A sum of squares for an Anderson impurity model on a sawtooth ring of three triangles

The operator cᵢσ removes an electron of spin σ, with nᵢσ = c†ᵢσcᵢσ and nᵢ = nᵢ↑ + nᵢ↓. Summing over both spins, over all sites and over the bonds 1–2, 1–3, 1–5, 1–6, 2–3, 3–4, 3–5, 4–5, 5–6, H = −Σ t(c†ᵢσcⱼσ + h.c.) + Σ U nᵢ↑nᵢ↓ + Σ ε nᵢ. There are N particles. Enclose the lowest eigenvalue E₀ for
  (a) t = 3 on 1–3, 1–5, 3–5 and −1 elsewhere; U = 8 on site 1 and 0 elsewhere; ε = −5 on site 1 and 0 elsewhere; N = 2
  (b) t = 1; U = 8 on site 1 and 0 elsewhere; ε = −2 on site 1 and 0 elsewhere; N = 6

Bounds are rounded outwards (lower ones down, upper ones up). Unless stated otherwise, percentages come from the rounded numbers as printed.

(a) The aim is to write the energy as a constant plus squares A†A, whose means cannot be negative. H is unchanged by complex conjugation, ↑ ↔ ↓ and the site permutation (2 6)(3 5). Average the ground state over the group that these generate, and write ≃ between operators that then have equal means. Then H ≃ −10n₁↑ + 8c†₁↑c₂↑ − 24c†₁↑c₃↑ + 8c†₂↑c₃↑ + 8c†₃↑c₄↑ − 12c†₃↑c₅↑ + 8n₁↑n₁↓. Take
  A₁ = 2c₃↑ − 3c₅↑
    A₁†A₁ = 4n₃↑ + 9n₅↑ − (6c†₃↑c₅↑ + h.c.) ≃ 13n₃↑ − 12c†₃↑c₅↑
  A₂ = 2c†₁↑ + c†₃↑ + c†₅↑ − 2n₁↓c†₁↑
    A₂†A₂ = 6 − 4n₁↑ − 4n₁↓ − n₃↑ − n₅↑ + 4n₁↑n₁↓ − (2c†₁↑c₃↑ + 2c†₁↑c₅↑ + c†₃↑c₅↑ − 2n₁↓c†₁↑c₃↑ − 2n₁↓c†₁↑c₅↑ + h.c.) ≃ 6 − 8n₁↑ − 2n₃↑ − 8c†₁↑c₃↑ − 2c†₃↑c₅↑ + 4n₁↑n₁↓ + 8n₁↑c†₁↓c₃↓
  A₃ = 6n₁↑ − 4n₅↑ − 8c†₁↑c₅↑ + 3c†₅↑c₁↑ + 2n₁↑n₁↓
    A₃†A₃ = 45n₁↑ + 80n₅↑ + 28n₁↑n₁↓ − 121n₁↑n₅↑ − 16n₁↑n₁↓n₅↑ − (60c†₁↑c₅↑ + 16n₁↓c†₁↑c₅↑ + h.c.) ≃ 45n₁↑ + 80n₃↑ − 120c†₁↑c₃↑ + 28n₁↑n₁↓ − 121n₁↑n₃↑ − 32n₁↑c†₁↓c₃↓ − 16n₁↑n₁↓n₃↑
  A₄ = n₃↓ − c†₃↓c₅↓ + c†₅↓c₃↓ + 3c†₅↓c₄↓ (a G condition, as squares of one-body operators are called)
    A₄†A₄ = 2n₃↓ + 9n₄↓ + n₅↓ − 2n₃↓n₅↓ − 9n₄↓n₅↓ + (3c†₃↓c₄↓ − c†₃↓c₅↓ + 3n₃↓c†₄↓c₅↓ − 3n₅↓c†₃↓c₄↓ + h.c.) ≃ 3n₃↑ + 9n₄↑ + 6c†₃↑c₄↑ − 2c†₃↑c₅↑ − 9n₃↑n₄↑ − 2n₃↑n₅↑
  A₅ = 6n₂↑ + c†₁↑c₂↑ + c†₂↑c₁↑ + c†₂↑c₃↑ − c†₃↑c₂↑ (a G condition)
    A₅†A₅ = n₁↑ + 38n₂↑ + n₃↑ − 2n₁↑n₂↑ − 2n₂↑n₃↑ + (6c†₁↑c₂↑ + c†₁↑c₃↑ + 6c†₂↑c₃↑ + h.c.) ≃ n₁↑ + 38n₂↑ + n₃↑ + 12c†₁↑c₂↑ + 2c†₁↑c₃↑ + 12c†₂↑c₃↑ − 2n₁↑n₂↑ − 2n₂↑n₃↑
  (Σn − 2) ≃ −2 + 2n₁↑ + 4n₂↑ + 4n₃↑ + 2n₄↑, whose mean is 0
Let W = 4A₁†A₁ + 4A₂†A₂ + A₃†A₃ + 8A₄†A₄ + 4A₅†A₅ − 38(Σn − 2), and compare it with the energy term by term:
operator | coefficient in W | in 6H
c†₁↑c₂↑ | 4·12 = 48 | 48
c†₁↑c₃↑ | 4·(−8) − 120 + 4·2 = −144 | −144
c†₂↑c₃↑ | 4·12 = 48 | 48
c†₃↑c₄↑ | 8·6 = 48 | 48
c†₃↑c₅↑ | 4·(−12) + 4·(−2) + 8·(−2) = −72 | −72
n₁↑n₁↓ | 4·4 + 28 = 44 | 48
n₁↑ | 4·(−8) + 45 + 4 − 38·2 = −59 | −60
n₃↑ | 4·13 + 4·(−2) + 80 + 8·3 + 4 − 38·4 = 0 | 0
n₁↑c†₁↓c₃↓ | 4·8 − 32 = 0 | 0
n₁↑n₃↑ | −121 | 0
n₁↑n₁↓n₃↑ | −16 | 0
n₃↑n₅↑ | 8·(−2) = −16 | 0
n₄↑ | 8·9 − 38·2 = −4 | 0
n₃↑n₄↑ | 8·(−9) = −72 | 0
n₂↑ | 4·38 − 38·4 = 0 | 0
n₁↑n₂↑ | 4·(−2) = −8 | 0
n₂↑n₃↑ | 4·(−2) = −8 | 0
1 | 4·6 − 38·(−2) = 100 | 0
So 6H ≃ W − 100 − n₁↑ + 4n₄↑ + 4n₁↑n₁↓ + 8n₁↑n₂↑ + 121n₁↑n₃↑ + 8n₂↑n₃↑ + 72n₃↑n₄↑ + 16n₃↑n₅↑ + 16n₁↑n₁↓n₃↑. As ⟨W⟩ ≥ 0 and products of n's have means in [0, 1] and the other terms in [−½, ½], E₀ ≥ (−100 − 1)/6 = −101/6 ≥ −16.8334.

For an upper bound, fill the orbital (4, −1, 3, −1, 3, −1) with both spins. Then γᵢⱼ = ⟨c†ᵢcⱼ⟩ for one spin is the sum of vᵢvⱼ/|v|² over the orbitals v, so γ₁₁ = 16/37, γ₂₂ = γ₄₄ = γ₆₆ = 1/37, γ₃₃ = γ₅₅ = γ₃₅ = 9/37, γ₁₂ = γ₁₆ = −4/37, γ₁₃ = γ₁₅ = 12/37, γ₂₃ = γ₃₄ = γ₄₅ = γ₅₆ = −3/37. By Wick's theorem, ⟨nᵢnⱼ⟩ = γᵢᵢγⱼⱼ − γᵢⱼ², without the last term for opposite spins, so ⟨n₁↑n₁↓⟩ = 256/1369. This gives 8·(−4/37) − 24·(12/37) + 16·(−3/37) − 12·(9/37) = −476/37 from the hopping, 8·(256/1369) = 2048/1369 from the interaction and −10·(16/37) = −160/37 from the site terms. So ⟨H⟩ ≤ −15.6932.

Hence −16.8334 ≤ E₀ ≤ −15.6932, a gap of 8.9% of the energy that the trial state gains by hopping (12.865). Numerically (uncertified) E₀ ≈ −15.9486, so the lower bound has 78% of the slack. Of the unrounded lower bound's slack in the ground state, in shares rounded to add up, the squares in turn hold 20%, 44%, 6%, 1%, 8%, and the leftover terms 21%.

(b) Average as before. Then H ≃ −4n₁↑ − 8c†₁↑c₂↑ − 8c†₁↑c₃↑ − 8c†₂↑c₃↑ − 8c†₃↑c₄↑ − 4c†₃↑c₅↑ + 8n₁↑n₁↓. Take
  A₁ = c₁↑ − 4c₃↑ + c₅↑ − 3c₆↑ + 8n₁↓c₁↑
    A₁†A₁ = n₁↑ + 16n₃↑ + n₅↑ + 9n₆↑ + 80n₁↑n₁↓ − (4c†₁↑c₃↑ − c†₁↑c₅↑ + 3c†₁↑c₆↑ + 4c†₃↑c₅↑ − 12c†₃↑c₆↑ + 3c†₅↑c₆↑ + 32n₁↓c†₁↑c₃↑ − 8n₁↓c†₁↑c₅↑ + 24n₁↓c†₁↑c₆↑ + h.c.) ≃ n₁↑ + 9n₂↑ + 17n₃↑ − 6c†₁↑c₂↑ − 6c†₁↑c₃↑ − 6c†₂↑c₃↑ + 24c†₂↑c₅↑ − 8c†₃↑c₅↑ + 80n₁↑n₁↓ − 48n₁↑c†₁↓c₂↓ − 48n₁↑c†₁↓c₃↓
  A₂ = 9c†₁↑ + 10c†₂↑ + 8c†₃↑ + 2c†₅↑ − 4n₁↓c†₁↑
    A₂†A₂ = 249 − 81n₁↑ − 56n₁↓ − 100n₂↑ − 64n₃↑ − 4n₅↑ + 56n₁↑n₁↓ − (90c†₁↑c₂↑ + 72c†₁↑c₃↑ + 18c†₁↑c₅↑ + 80c†₂↑c₃↑ + 20c†₂↑c₅↑ + 16c†₃↑c₅↑ − 40n₁↓c†₁↑c₂↑ − 32n₁↓c†₁↑c₃↑ − 8n₁↓c†₁↑c₅↑ + h.c.) ≃ 249 − 137n₁↑ − 100n₂↑ − 68n₃↑ − 180c†₁↑c₂↑ − 180c†₁↑c₃↑ − 160c†₂↑c₃↑ − 40c†₂↑c₅↑ − 32c†₃↑c₅↑ + 56n₁↑n₁↓ + 80n₁↑c†₁↓c₂↓ + 80n₁↑c†₁↓c₃↓
  A₃ = 2c†₃↑ + 3c†₄↑ + 2c†₅↑
    A₃†A₃ = 17 − 4n₃↑ − 9n₄↑ − 4n₅↑ − (6c†₃↑c₄↑ + 4c†₃↑c₅↑ + 6c†₄↑c₅↑ + h.c.) ≃ 17 − 8n₃↑ − 9n₄↑ − 24c†₃↑c₄↑ − 8c†₃↑c₅↑
  A₄ = 3n₅↑ − 4c†₅↑c₄↑ (a G condition)
    A₄†A₄ = 16n₄↑ + 9n₅↑ − 16n₄↑n₅↑ − (12c†₄↑c₅↑ + h.c.) ≃ 9n₃↑ + 16n₄↑ − 24c†₃↑c₄↑ − 16n₃↑n₄↑
  (Σn − 6) ≃ −6 + 2n₁↑ + 4n₂↑ + 4n₃↑ + 2n₄↑, whose mean is 0
Let W = 5A₁†A₁ + 3A₂†A₂ + 19A₃†A₃ + 3A₄†A₄ + 61(Σn − 6):
operator | in W | in 72H
c†₁↑c₂↑ | 5·(−6) + 3·(−180) = −570 | −576
c†₁↑c₃↑ | 5·(−6) + 3·(−180) = −570 | −576
c†₂↑c₃↑ | 5·(−6) + 3·(−160) = −510 | −576
c†₃↑c₄↑ | 19·(−24) + 3·(−24) = −528 | −576
c†₃↑c₅↑ | 5·(−8) + 3·(−32) + 19·(−8) = −288 | −288
n₁↑n₁↓ | 5·80 + 3·56 = 568 | 576
n₁↑ | 5 + 3·(−137) + 61·2 = −284 | −288
n₃↑ | 5·17 + 3·(−68) + 19·(−8) + 3·9 + 61·4 = 0 | 0
c†₂↑c₅↑ | 5·24 + 3·(−40) = 0 | 0
n₁↑c†₁↓c₃↓ | 5·(−48) + 3·80 = 0 | 0
n₂↑ | 5·9 + 3·(−100) + 61·4 = −11 | 0
n₁↑c†₁↓c₂↓ | 5·(−48) + 3·80 = 0 | 0
n₄↑ | 19·(−9) + 3·16 + 61·2 = −1 | 0
n₃↑n₄↑ | 3·(−16) = −48 | 0
1 | 3·249 + 19·17 + 61·(−6) = 704 | 0
So 72H ≃ W − 704 − 4n₁↑ + 11n₂↑ + n₄↑ − 6c†₁↑c₂↑ − 6c†₁↑c₃↑ − 66c†₂↑c₃↑ − 48c†₃↑c₄↑ + 8n₁↑n₁↓ + 48n₃↑n₄↑. Thus E₀ ≥ (−704 − 4 − 3 − 3 − 33 − 24)/72 = −257/24 ≥ −10.7084.

For an upper bound, fill the orthogonal orbitals (−1, −2, 0, 2, 1, 0), (1, 2, 3, 2, 1, −1) and (1, 0, 0, 0, 1, 2) with both spins. Then γ₁₁ = γ₅₅ = 19/60, γ₂₂ = γ₄₄ = 3/5, γ₃₃ = 9/20, γ₆₆ = 43/60, γ₁₂ = γ₂₃ = γ₃₄ = γ₄₅ = 3/10, γ₁₃ = γ₃₅ = 3/20, γ₁₅ = 7/60, γ₁₆ = γ₅₆ = 17/60. By Wick's theorem, ⟨n₁↑n₁↓⟩ = 361/3600. This gives −16·(3/10) − 8·(3/20) − 4·(7/60) − 8·(17/60) = −131/15 from the hopping, 8·(361/3600) = 361/450 from the interaction and −4·(19/60) = −19/15 from the site terms. So ⟨H⟩ = −4139/450 ≤ −9.1977.

Hence −10.7084 ≤ E₀ ≤ −9.1977, a gap of 17% of the energy that the trial state gains by hopping (8.733). Numerically E₀ ≈ −9.7223, so the lower bound has 65% of the slack.